An infinite chain with unequal bonds of HgTe, with a cell of 11.6 bohr and model ions

The chain runs along x with period a = 11.6 bohr, and each cell holds Hg at (0, 0, 0) and Te at (0.4, 0, 0), given as (x/a, y, z) with y and z in bohr. The atoms are clamped model ions, with Z = 2, r_c = 1 for Hg, and Z = 6, r_c = 1 for Te. They repel as point charges, and attract an electron by −Z[erf(2r/r_c + 2) + erf(2r/r_c − 2)]/2r. Electrons, N = 8 per cell, move in all of three-dimensional space with kinetic energy p²/2 and repulsion 1/r (atomic units). Bound the ground-state energy per cell, e, in the limit of long periodic supercells. Then do the same for a second geometry (zigzag chain), with N = 8. That chain runs along x with period a = 8.8 bohr, and each cell holds Hg at (0, 1.3, 0) and Te at (1/2, −1.3, 0), given as (x/a, y, z) with y and z in bohr.

Bounds are rounded outwards (lower ones down, upper ones up). Gaps, percentages and bounds on energy differences come from the printed numbers.

From below. Replace the repulsion by erf(r/s)/r with s = 1.9, which is smaller and has a positive Fourier transform. Its energy then lies above its tangent at any reference charge (Onsager). Neutralize each ion by Gaussian clouds ∝ exp(−r²/w²), with the charges Hg 1 (w = 2.5) + 1 (w = 3.7); Te 6 (w = 1.8). The electrons become independent, and a cloud of charge q adds q erf(r/√(w² + s²))/r to its ion's potential, which makes it short-ranged:

r | 0.6 | 1 | 2 | 4 | 5
Hg | 0.19 | −0.39 | −0.43 | −0.061 | −0.023
Te | 1.3 | −0.53 | −0.83 | −0.046 | −0.0083

The constants per cell are −N/(s√π) = −2.376 for the electrons' self-energy, −6.869 for the clouds', and 0.312 from the leftover repulsions Σqq′ erfc(d/√(w² + w′² + s²))/d between sites at distance d. They come from these pairs, at unrounded d:

pair | d | number per cell | energy
Hg–Te | 4.640 | 1 | 0.281
Hg–Te | 6.960 | 1 | 0.031
others | – | – | 0.0004

Neumann walls can only lower the levels, so cut space at a centred tube of cross-section 12 × 12. Outside it the potential exceeds −0.0093, so nothing there lies below the Fermi level, −0.157. Each screened ion's potential is negative from the walls on, so adding its mirror images lowers the potential inside and makes it periodic. Those bands are certified with 3381 cosine and plane waves, where a Schur complement for the others costs 0.0034, and on 12 k-points, where concavity in k costs 0.0020. With both allowances they sum to at least −2.123, and the occupied ones, with all but the farthest waves' part of that complement, are:

band | parity | near k = 0 | sampled range | electrons | energy
1 | even in y, even in z | −0.503 | −0.503 to −0.502 | 2 | −1.005
2 | even in y, even in z | −0.232 | −0.249 to −0.232 | 2 | −0.482
3 | even in y, odd in z | −0.159 | −0.159 to −0.157 | 2 | −0.317
4 | odd in y, even in z | −0.159 | −0.159 to −0.157 | 2 | −0.317
The energies total −2.121. Concavity, the farthest waves and rounding take off another 0.002.

From above. Take Bloch orbitals that vanish on the walls (2872 waves, periodic parts frozen around each of 4 k-points). Confining the electric field to the tube can only raise its energy (Thomson), which bounds the electrostatics by an Ewald sum over mirror images, whose cores only repel. The freezing damps exchange at separation r by no more than a factor 1 − (r/25)², and what lies beyond is negative and dropped.

trial state | kinetic | ions and Hartree ≤ | exchange ≤ | e ≤ | time
unpolarized | 2.838 | −9.977 | −1.993 | −9.13 | 2 s

The lower bound depends on the clouds as follows, each with its own s. The sums list the three constants in the order above, and gaps are relative to the trial state's exchange energy.

clouds | s | constants + bands | e ≥ | gap to −9.13, over 1.993 | time
points (w = 0) | 2.7 | −1.672 − 8.358 + 0.039 − 2.093 | −12.09 | 149% | 6 s
Hg 2 (w = 3); Te 6 (w = 1.8) | 1.9 | −2.376 − 6.880 + 0.280 − 2.079 | −11.06 | 97% | 5 s
Hg 1 (w = 2.5) + 1 (w = 3.7); Te 6 (w = 1.8) | 1.9 | −2.376 − 6.869 + 0.312 − 2.123 | −11.06 | 97% | 6 s

At fixed clouds, s trades two losses, measured here in the best trial state: the dropped repulsion erfc(r/s)/r, mirror images included, and the energy of the density's fluctuations about its mean.

s | dropped repulsion | fluctuations | constants + bands | e ≥
0.85 | 0.187 | 3.48 | −5.310 − 8.078 + 0.223 − 0.461 | −13.63
1.3 | 0.432 | 1.80 | −3.472 − 7.603 + 0.253 − 0.854 | −11.68
1.9 | 0.887 | 0.921 | −2.376 − 6.869 + 0.312 − 2.123 | −11.06
2.4 | 1.34 | 0.586 | −1.881 − 6.258 + 0.382 − 3.587 | −11.35
2.8 | 1.71 | 0.428 | −1.612 − 5.802 + 0.449 − 4.796 | −11.77

The walls can also be moved in. The spreads are the electrons' uncertified rms y and z.

tube | potential outside ≥ | e ≥ (Neumann) | spread | e ≤ (Dirichlet) | spread
7 × 7 | −0.21 | −11.48 | 1.55, 1.55 | −8.57 | 1.25, 1.25
10 × 10 | −0.031 | −11.09 | 1.54, 1.54 | −9.08 | 1.47, 1.47
12 × 12 | −0.0093 | −11.06 | 1.51, 1.51 | −9.13 | 1.53, 1.53

So −11.06 ≤ e ≤ −9.13, a gap of 0.241 per electron. Per cell it is 97% of the trial exchange energy and 21% of the upper bound's size. Narrowing the tube to 7 × 7 costs 0.42 below and 0.56 above. At s = 1.9 the two losses make up 46.0% and 47.7% of the gap, and the band sum's allowances 0.3%, which leaves 6.0% for the rest.

The second chain. With s = 1.9 and the clouds Hg 2 (w = 2.9); Te 6 (w = 1.9), the pair terms include 0.317 from 2 Hg–Te at 5.111 and 0.003 from 1 Hg–Hg at 8.800. In a tube of 14 × 12, the floor outside is −0.0071 and the bands fill to −0.180:

band | parity | near k = 0 | sampled range | electrons | energy
1 | even in z | −0.537 | −0.537 to −0.531 | 2 | −1.068
2 | even in z | −0.224 | −0.283 to −0.224 | 2 | −0.515
3 | even in z | −0.218 | −0.218 to −0.198 | 2 | −0.413
4 | odd in z | −0.188 | −0.188 to −0.180 | 2 | −0.368
The energies total −2.364. Concavity, the farthest waves and rounding take off another 0.003.

trial state | kinetic | ions and Hartree ≤ | exchange ≤ | e ≤ | time
unpolarized | 2.786 | −9.991 | −1.969 | −9.17 | 3 s

clouds | s | constants + bands | e ≥ | gap to −9.17, over 1.969 | time
points (w = 0) | 2.7 | −1.672 − 8.358 + 0.035 − 2.113 | −12.11 | 149% | 7 s
Hg 2 (w = 2.9); Te 6 (w = 1.9) | 1.9 | −2.376 − 6.671 + 0.321 − 2.367 | −11.10 | 98% | 7 s
Hg 1.1 (w = 2.6) + 0.9 (w = 3.2); Te 6 (w = 1.9) | 1.9 | −2.376 − 6.676 + 0.318 − 2.360 | −11.10 | 98% | 10 s

s | dropped repulsion | fluctuations | constants + bands | e ≥
0.85 | 0.182 | 3.50 | −5.310 − 7.746 + 0.203 − 0.522 | −13.38
1.3 | 0.422 | 1.82 | −3.472 − 7.329 + 0.241 − 1.003 | −11.57
1.9 | 0.873 | 0.934 | −2.376 − 6.671 + 0.321 − 2.367 | −11.10
2.4 | 1.33 | 0.596 | −1.881 − 6.112 + 0.413 − 3.819 | −11.40
2.8 | 1.71 | 0.437 | −1.612 − 5.688 + 0.503 − 5.021 | −11.82

tube | potential outside ≥ | e ≥ (Neumann) | spread | e ≤ (Dirichlet) | spread
9 × 7 | −0.21 | −11.43 | 1.94, 1.50 | −8.76 | 1.74, 1.29
12 × 10 | −0.027 | −11.12 | 1.86, 1.48 | −9.14 | 1.87, 1.47
14 × 12 | −0.0071 | −11.10 | 1.84, 1.45 | −9.17 | 1.91, 1.52

So −11.10 ≤ e ≤ −9.17, a gap of 0.241 per electron. Per formula unit, the second energy minus the first lies between −1.97 and 1.89, though the upper bounds alone differ by −0.04.